16 spin-polarized electrons on Haldane's sphere at 2l = 42 with Coulomb repulsion

N = 16 spin-polarized electrons share the 43 orbitals of one Landau level on a sphere, a finite shell with l = 21. That is the value 2l = (5/2) N + 2 of the conjugate Read–Rezayi ν = 2/5 state. With n_m the number of pairs of angular momentum 2l − m (m odd), and Haldane's pseudopotentials V_m as coefficients,
H = 0.4556 n₁ + 0.2882 n₃ + 0.2298 n₅ + 0.1981 n₇ + 0.1777 n₉ + 0.1633 n₁₁ + 0.1525 n₁₃ + 0.1442 n₁₅ + 0.1375 n₁₇ + 0.1321 n₁₉ + 0.1277 n₂₁ + 0.124 n₂₃ + 0.121 n₂₅ + 0.1184 n₂₇ + 0.1163 n₂₉ + 0.1146 n₃₁ + 0.1132 n₃₃ + 0.1121 n₃₅ + 0.1113 n₃₇ + 0.1108 n₃₉ + 0.1105 n₄₁.
These are the rounded values for 1/r (in units of e²/εℓ) in the n = 0 Landau level, with r the chord in magnetic lengths ℓ and radius √21. There is no neutralizing background. Bound the ground-state energy E.

Bounds are rounded outwards (lower ones down, upper ones up), and the certificate's constant down. Gaps come from the printed numbers, and the shares of the excess are rounded to sum to 100%.

The 21 numbers n_m ≥ 0 sum to 120. Spread evenly over the pair states they give 23.176, the mean energy of all 2.6×10¹¹ states. The occupations 1000000111111000000000000111111100000000110 of the L_z orbitals give E ≤ 21.696. An unrestricted determinant (0.4 s) gives E ≤ 21.397. Gaps to the best upper bound are given as shares of the 1.779 gained below that mean.

Minimizing ⟨H⟩ over mean n_m, under conditions that every state obeys, bounds E from below. The rank-k density multipole has the square G_k = 16 + 2 Σ R_k(m) n_m ≥ 0, where the 6j symbol in R_k(m) = 43(−1)^m{21 21 42−m; 21 21 k} makes it a polynomial in x = (42 − m)(43 − m)/924 − 1: R₁ = x, R₂ = (924 x² + x − 308)/615.
With G₁ alone, the minimum 18.233 has n₁₃ = 112 and n₁₅ = 8, where R₁ ≈ −0.058, −0.182 and G₁ = 0. Dually, with rounded multipliers, every V_m ≥ 0.1564 + 0.0673 R₁, and Σ R_k n_m ≥ −8, so E ≥ 120·0.1564 − 8·0.0673 ≥ 18.229.
With G₁ and G₂ alone, the minimum 19.619 has n₇ ≈ 13.56, n₉ ≈ 76.96 and n₄₁ ≈ 29.48, where R₂ ≈ −0.302, −0.431, 0.994 and G₁ = G₂ = 0. Dually, again with rounded multipliers, every V_m ≥ 0.1729 + 0.1021 R₁ + 0.0397 R₂, so E ≥ 120·0.1729 − 8·0.1418 ≥ 19.613.
With G₁, …, G₃ alone, the minimum 20.416 has n₅ ≈ 30.34, n₇ ≈ 32.31, n₂₃ ≈ 34.74 and n₂₅ ≈ 22.61, where R₃ ≈ −0.429, −0.428, 0.375, 0.257 and G₁ = G₂ = G₃ = 0.
With G₁, …, G₄ alone, the minimum 20.658 has n₃ ≈ 3.00, n₅ ≈ 46.30, n₁₇ ≈ 15.60, n₁₉ ≈ 42.68 and n₄₁ ≈ 12.43, where R₄ ≈ −0.423, −0.331, 0.084, −0.114, 0.978 and G₁ = G₂ = G₃ = G₄ = 0.
Each row gives the bound, and the multipole that its minimum violates most, both from unrounded n_m.
conditions | E ≥ | gap | worst multipole | time
G_k, k ≤ 1 | 18.233 | 178% | G₂ = −102 | 1 ms
G_k, k ≤ 2 | 19.619 | 99.9% | G₃ = −100 | 2 ms
G_k, k ≤ 3 | 20.416 | 55% | G₄ = −55 | 3 ms
G_k, k ≤ 4 | 20.658 | 42% | G₅ = −42 | 5 ms
G_k, k ≤ 5 | 20.775 | 35% | G₉ = −18 | 6 ms
G_k, k ≤ 6 | 20.775 | 35% | G₉ = −18 | 7 ms
G_k, k ≤ 8 | 20.775 | 35% | G₉ = −18 | 8 ms
G_k, k ≤ 10 | 20.781 | 35% | G₁₈ = −20 | 20 ms
G_k, k ≤ 12 | 20.781 | 35% | G₁₈ = −19 | 20 ms
G_k, k ≤ 16 | 20.781 | 35% | G₁₈ = −19 | 40 ms
G_k, k ≤ 20 | 20.786 | 34% | G₂₁ = −0.70 | 60 ms
G_k, k ≤ 28 | 20.787 | 34% | G₃₂ = −0.20 | 0.4 s
G_k, k ≤ 42 | 20.787 | 34% | all ≥ 0 | 0.4 s
Onsager's choice, subtracting the potential's own multipole expansion, gives 17.751 (gap 205%).

A rounded certificate for the full linear program subtracts
0.0706 G₁ + 0.0453 G₂ + 0.025 G₃ + 0.0108 G₄ + 0.0032 G₅ + 0.0003 G₉ + 0.0003 G₁₆ + 0.0005 G₁₇ + 0.0009 G₁₈ + 0.0006 G₁₉ + 0.0005 G₂₀ + 0.0002 G₂₁ + 0.0002 G₃₂
from H, leaving the constant −2.534400 and pair energies ≥ 0.194242. So E ≥ 120·0.194242 − 2.534400 ≥ 20.774. The best trial state's excess of 0.623 over that sits, by unrounded values, in n₁ (38%), G₃ (16%), G₂ (15%), G₄ (11%), G₁ (8%) and G₅ (4%), with the other 8% in smaller terms. The unrounded certificate, which isn't printed, proves the stronger 20.787.

For cubic O, O†O + OO† has no three-body part, so it constrains the n_m too. Its positivity for O = a†a†a† (T1: 59 blocks up to 7×7, 0.3 s) gives 20.799 (gap 34%). Adding O = a†a†a (T2: 63 blocks up to 21×21, 0.6 s) gives 20.911 (gap 27%). In all, 20.911 ≤ E ≤ 21.397, with the lower bound from the run with T2, whose own certificate isn't printed.

The mean n_m for m ≤ 19 at each optimum, and the structure factor from all the unrounded n_m (uncertified):
m | x | spread evenly | linear program | + T1, T2 | best trial
1 | 0.86 | 11.03 | 0 | 0.00 | 3.45
3 | 0.69 | 10.50 | 10.70 | 17.90 | 13.04
5 | 0.52 | 9.97 | 30.94 | 13.96 | 14.55
7 | 0.36 | 9.44 | 1.60 | 7.44 | 8.72
9 | 0.21 | 8.90 | 0 | 5.65 | 5.71
11 | 0.07 | 8.37 | 4.23 | 7.50 | 6.99
13 | −0.06 | 7.84 | 5.39 | 9.67 | 9.37
15 | −0.18 | 7.31 | 21.53 | 9.99 | 10.12
17 | −0.30 | 6.78 | 11.44 | 8.60 | 8.81
19 | −0.40 | 6.25 | 8.00 | 6.43 | 6.59
G_k/16 for k = 1, …, 12, linear program: 0, 0, 0, 0, 0, 0.73, 4.35, 0.77, 0, 0.90, 0.22, 1.29.
+ T1, T2: 0.00, 0.02, 0.07, 0.16, 0.33, 0.78, 2.20, 1.46, 1.25, 1.07, 0.92, 0.78.
Best trial: 0.05, 0.13, 0.25, 0.38, 0.50, 0.78, 1.98, 0.98, 0.84, 0.86, 0.84, 0.85.

Adding ⟨H⟩ ≤ 21.397 and extremizing each quantity proves that every ground state has ⟨n₁⟩ ≤ 5.89, 3.04 ≤ ⟨n₃⟩ ≤ 23.18, 2.30 ≤ ⟨G₇⟩ ≤ 48.69 and G₁ ≤ 6.10. As L(L + 1) = 462 G₁, its angular momentum is L ≤ 52, out of a possible 216.